Choosing moments to bound the energy of a nine-site piece of the triangular lattice in the Hubbard model

The sites, with one orbital each, lie on a triangular grid:

     1
   2   3   4   5
 6       7   8
           9

The 13 nearest-neighbour bonds are 1–2–3–4–5, 7–8–9, 1–3, 2–6, 3–7, 4–7, 4–8, 5–8 and 7–9. The Hamiltonian is H = −t Σ hᵢⱼ + U Σ nᵢ↑nᵢ↓, where hᵢⱼ = Σσ (c†ᵢσ cⱼσ + h.c.) hops along a bond. Here t = 1 and U = 2, so energies are in units of t.

E₀ is the lowest energy of this finite lattice model with eight electrons. Which of 11 families of constraints raise a lower bound on it most?

Bounds are rounded outwards (lower ones down, upper ones up), and in the table of candidates, shares between 1.5% and 2% are rounded down. Unless stated otherwise, gaps and percentages come from the printed numbers.

The one-electron levels are −3.347, −2.039, −0.618, −0.450, 0.181, 1.325, 1.440, 1.618 and 1.890, so eight free electrons close a shell below a gap of 0.631, at a total of −12.91. With the interaction, the best determinant found, which breaks spin symmetry with |n↑ − n↓| up to 0.51, gives E₀ ≤ −9.2776, and a Lanczos vector of spin 0 over 15,876 determinants gives E₀ ≤ −9.8130. Their difference, 0.5354, serves as the correlation energy.

A ground state makes the matrix ⟨A†B⟩ positive semidefinite for A, B in any list of operators, and has ⟨A†(Σnᵢ − 8)⟩ = 0, so the least ⟨H⟩ under these conditions is a lower bound. The first list has 1, cᵢσ, nᵢ, nᵢ↑nᵢ↓, cᵢ↑cᵢ↓, the spins Sᵢ and their adjoints. Averaging over spin rotations and the symmetry (4↔7, 5↔9) leaves 180 unknown moments, and the bound is −12.8783. No state has the optimal moments found. They make site 5 empty, single and double with probabilities p₀ = 0.000, p₁ = 1.000 and p₂ = 0.000, for which Cauchy–Schwarz limits √(⟨h₄₅⟩² + ⟨h₅₈⟩²) to √(8p₁)(√p₀ + √p₂) = 0.00, yet they have √(1.359² + 0.988²) = 1.68.

At site 2 the equations of motion are
  [c₂↑, H] = −c₁↑ − c₃↑ − c₆↑ + 2n₂↓c₂↑,
  [n₂↓c₂↑, H] = 2n₂↓c₂↑ − (n₂↓c₁↑ − S⁻₂c₁↓ + c†₁↓c₂↑c₂↓) − (n₂↓c₃↑ − S⁻₂c₃↓ + c†₃↓c₂↑c₂↓) − (n₂↓c₆↑ − S⁻₂c₆↓ + c†₆↓c₂↑c₂↓).
They suggest some of these 11 candidates, each taken together with adjoints, spin-rotated images and i ↔ j:
- Hubbard operators: nᵢ↓cᵢ↑ on the 9 sites
- bond hops: c†ᵢσ cⱼσ′ on the 13 bonds
- spin-dressed electrons: Sᶻᵢcⱼ↑ + S⁻ᵢcⱼ↓ on the 13 bonds
- charge-dressed electrons: nᵢcⱼ↑ on the 13 bonds
- pair-dressed holes: c†ⱼ↓cᵢ↑cᵢ↓ on the 13 bonds
- electron triples: cᵢ↑cᵢ↓cⱼ↑ on the 13 bonds
- distant spin dressings: Sᶻᵢcₖ↑ + S⁻ᵢcₖ↓ on the 12 pairs i, k two bonds apart
- distant charge dressings: nᵢcₖ↑ on the 12 pairs i, k two bonds apart
- two-site density matrices: ρ ⪰ 0 on the 13 bonds
- three-site density matrices: ρ ⪰ 0 on the 20 connected triples
- stationarity conditions: ⟨[H, A†B]⟩ = 0, true of any eigenstate, for A and B of the form cᵢ↑ or nᵢ↓cᵢ↑

Each round tries every candidate left. The table gives the share of the remaining gap that it closes, and the best is kept. A row ends when its family is kept. We stop after six rounds. Figures for sets whose bounds aren't printed use unrounded values.

candidate | round 1 | round 2 | round 3 | round 4 | round 5 | round 6
Hubbard operators | 82%
bond hops | 77% | 17% | 13% | 3% | 16% | 1.9%
spin-dressed electrons | 0% | 60%
charge-dressed electrons | 47% | 17% | 30% | 17% | 43%
pair-dressed holes | 43% | 8% | 25% | 19%
electron triples | 0% | 0% | <0.1% | 0% | 16% | 0.1%
distant spin dressings | 0% | 34% | 56%
distant charge dressings | 4% | 12% | 10% | 7% | 21% | 34%
two-site density matrices | 34% | 3% | 1.6% | 1% | 4% | 0.1%
three-site density matrices | 70% | 39% | 33% | 16% | 33% | 23%
stationarity conditions | 0% | 0.2% | 1.7% | 1% | 6% | 9%

round | added | moments | largest block | seconds for the kept set | E₀ ≥ | gap/correlation energy
1 | Hubbard operators | 250 | 14 | 0.07 | −10.3557 | 101%
2 | spin-dressed electrons | 594 | 31 | 0.3 | −10.0315 | 41%
3 | distant spin dressings | 1118 | 46 | 1.1 | −9.9082 | 18%
4 | pair-dressed holes | 1809 | 63 | 4.0 | −9.8897 | 14%
5 | charge-dressed electrons | 2679 | 80 | 7.0 | −9.8571 | 8.2%
6 | distant charge dressings | 3421 | 94 | 17 | −9.8420 | 5.4%

The spin-dressed electrons work together with the Hubbard operators: they raise the bound by under 0.001 in round 1, but by 0.3242 in round 2. Once the Hubbard operators are in, the gain from bond hops falls from 2.352 to 0.093. Leaving one family out of the final set multiplies its gap by 7.8 (Hubbard operators), 4.4 (spin-dressed electrons), 2.5 (distant spin dressings), 1.83 (pair-dressed holes), 2.1 (charge-dressed electrons) and 1.52 (distant charge dressings).

Here are some uncertified moments of the optima found, beside the symmetry-averaged trial state's. Spin correlations are left out where the energy needn't fix them yet.

moment | round 1 | round 2 | round 6 | trial state
⟨n₁⟩ | 0.831 | 0.730 | 0.705 | 0.699
⟨n₂⟩ | 0.897 | 0.922 | 0.943 | 0.945
⟨n₃⟩ | 0.878 | 0.889 | 0.893 | 0.894
⟨n₄⟩ | 0.847 | 0.859 | 0.845 | 0.843
⟨n₅⟩ | 0.963 | 0.969 | 0.976 | 0.979
⟨n₆⟩ | 0.981 | 1.003 | 1.043 | 1.048
⟨n₈⟩ | 0.793 | 0.798 | 0.774 | 0.770
⟨n₁↑n₁↓⟩ | 0.064 | 0.067 | 0.071 | 0.072
⟨n₂↑n₂↓⟩ | 0.125 | 0.146 | 0.158 | 0.161
⟨n₃↑n₃↓⟩ | 0.119 | 0.137 | 0.149 | 0.152
⟨n₄↑n₄↓⟩ | 0.097 | 0.119 | 0.126 | 0.130
⟨n₅↑n₅↓⟩ | 0.112 | 0.138 | 0.161 | 0.168
⟨n₆↑n₆↓⟩ | 0.081 | 0.121 | 0.162 | 0.167
⟨n₈↑n₈↓⟩ | 0.089 | 0.107 | 0.108 | 0.111
⟨h₁₂⟩ | 1.069 | 1.100 | 1.014 | 1.003
⟨h₁₃⟩ | 1.101 | 1.201 | 1.299 | 1.317
⟨h₂₃⟩ | 0.722 | 0.598 | 0.570 | 0.563
⟨h₂₆⟩ | 1.308 | 1.354 | 1.429 | 1.446
⟨h₃₄⟩ | 0.817 | 0.810 | 0.779 | 0.770
⟨h₄₅⟩ | 1.133 | 1.190 | 1.273 | 1.299
⟨h₄₇⟩ | 0.614 | 0.534 | 0.460 | 0.443
⟨S₁·S₂⟩ | – | −0.199 | −0.146 | −0.139
⟨S₁·S₃⟩ | – | −0.223 | −0.237 | −0.239
⟨S₂·S₃⟩ | – | −0.017 | −0.017 | −0.016
⟨S₂·S₆⟩ | – | −0.311 | −0.335 | −0.341
⟨S₃·S₄⟩ | – | −0.093 | −0.073 | −0.070
⟨S₄·S₅⟩ | – | −0.243 | −0.244 | −0.243

With the multipliers checked in interval arithmetic, the families kept give −9.8420 ≤ E₀ ≤ −9.8130. For other values of U, here is the bracket with the first list and Hubbard operators, and the share of it that one more family closes.

U | −8 | −2 | 1 | 4 | 8 | 16
E₀ ≤ | −35.927 | −17.224 | −11.213 | −7.802 | −5.813 | −4.488
E₀ ≥ | −37.010 | −17.625 | −11.393 | −8.920 | −7.248 | −5.758
bond hops | 4% | 10% | 16% | 10% | 7% | 7%
spin-dressed electrons | 12% | 28% | 62% | 53% | 48% | 46%
charge-dressed electrons | 38% | 29% | 25% | 12% | 10% | 9%
pair-dressed holes | 17% | 18% | 16% | 3% | 2% | 3%
electron triples | 0% | 0% | 0% | 0% | 0% | 0%
distant spin dressings | 3% | 24% | 42% | 25% | 21% | 22%
distant charge dressings | 4% | 19% | 19% | 7% | 6% | 7%
two-site density matrices | 1% | 1% | 2% | 3% | 5% | 9%
three-site density matrices | 34% | 23% | 35% | 35% | 33% | 39%
stationarity conditions | 1% | 0.2% | 1% | 0.2% | 0.5% | 1%